A Schur complement for the Bose–Hubbard model on an open chain of three sites

The bonds ⟨ij⟩ are 1–2, 2–3. N bosons have H = −Σ t(bᵢ†bⱼ + bⱼ†bᵢ) + Σ U nᵢ(nᵢ − 1)/2. Enclose the lowest eigenvalue E₀ for
  (a) N = 3; t = 1; U = 6
  (b) N = 3; t = 1; U = 20

Bounds, including intermediate ones, are rounded outwards (lower ones down, upper ones up). Percentages come from the rounded numbers as printed.

(a) Use the symmetric wavefunction ψ of the N positions, labelled by the sites' occupations. A hop from a site with n bosons then carries a factor n. No off-diagonal element is positive, so by Perron–Frobenius some ground state is nonnegative and has every symmetry. Up to the site permutation (1 3), the amplitudes (with their weights) are ψ₁ on 300 (2), ψ₂ on 210 (6), ψ₃ on 201 (6), ψ₄ on 120 (6), ψ₅ on 111 (6), ψ₆ on 030 (1). The weight w counts the configurations that share an amplitude, times N!/Π nᵢ!. H is symmetric for the squared norm Σ wψ², and ⟨H⟩ = Σ wψ(Hψ)/Σ wψ². On the amplitudes, H acts as
  (Hψ)₁ = 18ψ₁ − 3ψ₂
  (Hψ)₂ = −ψ₁ + 6ψ₂ − ψ₃ − 2ψ₄
  (Hψ)₃ = −ψ₂ + 6ψ₃ − 2ψ₅
  (Hψ)₄ = −2ψ₂ + 6ψ₄ − 2ψ₅ − ψ₆
  (Hψ)₅ = −2ψ₃ − 2ψ₄
  (Hψ)₆ = −6ψ₄ + 18ψ₆

Single out ψ₅, which has the lowest diagonal entry. Call its index a, and write Hₐₖ for the coefficient of ψₖ in (Hψ)ₐ. The block Q of the other amplitudes has no positive off-diagonal element. So for any positive vector u, it exceeds the diagonal matrix of the ratios dₖ = (Qu)ₖ/uₖ by a sum of squares. Eliminating those amplitudes then proves H ≥ E, if E is below every dₖ and Σₖ HₐₖHₖₐ/(dₖ − E) ≤ Hₐₐ − E. With u = (1, …, 1) the ratios are 15, 2, 5, 3, 12, and E = −1.51 passes:
  4/(5 + 1.51) + 4/(3 + 1.51) ≤ 1.5014 ≤ 1.51.

With u = (1, 2, 3, 4, 2) the ratios are 12, 0, 16/3, 9/2, 6, and E = −1.3 passes:
  4/(16/3 + 1.3) + 4/(9/2 + 1.3) ≤ 1.2927 ≤ 1.3.

For an upper bound, ψ = (1, 4, 8, 9, 27, 3) has Hψ = (6, −3, −10, −11, −34, 0) and ⟨H⟩ = (12 − 72 − 480 − 594 − 5508)/(2 + 96 + 384 + 486 + 4374 + 9) = −6642/5351 ≤ −1.2412. Second-order perturbation theory, Hₐₐ − Σₖ HₐₖHₖₐ/(Hₖₖ − Hₐₐ), gives −2/3 − 2/3 ≈ −1.333, provably too low.

Hence −1.3 ≤ E₀ ≤ −1.2412, a gap of 4.7% of the trial energy's depth below the best unsymmetrized configuration (at 0). Numerically (uncertified) E₀ ≈ −1.2435, so the lower bound has 96% of the slack.

(b) Now
  (Hψ)₁ = 60ψ₁ − 3ψ₂
  (Hψ)₂ = −ψ₁ + 20ψ₂ − ψ₃ − 2ψ₄
  (Hψ)₃ = −ψ₂ + 20ψ₃ − 2ψ₅
  (Hψ)₄ = −2ψ₂ + 20ψ₄ − 2ψ₅ − ψ₆
  (Hψ)₅ = −2ψ₃ − 2ψ₄
  (Hψ)₆ = −6ψ₄ + 60ψ₆

Single out ψ₅. With u = (1, …, 1) the ratios are 57, 16, 19, 17, 54, and E = −0.44 passes:
  4/(19 + 0.44) + 4/(17 + 0.44) ≤ 0.4352 ≤ 0.44.

With u = (1, 1, 4, 4, 1) the ratios are 57, 7, 79/4, 77/4, 36, and E = −0.41 passes:
  4/(79/4 + 0.41) + 4/(77/4 + 0.41) ≤ 0.4019 ≤ 0.41.

For an upper bound, ψ = (0, 0, 1, 1, 10, 0) has Hψ = (0, −3, 0, 0, −4, −6) and ⟨H⟩ = (−240)/(6 + 6 + 600) = −20/51 ≤ −0.3921. Second-order perturbation theory gives −1/5 − 1/5 = −0.4, within the bounds.

Hence −0.41 ≤ E₀ ≤ −0.3921, a gap of 4.6% of the trial energy's depth below the best unsymmetrized configuration (at 0). Numerically E₀ ≈ −0.3975, so the lower bound has 70% of the slack.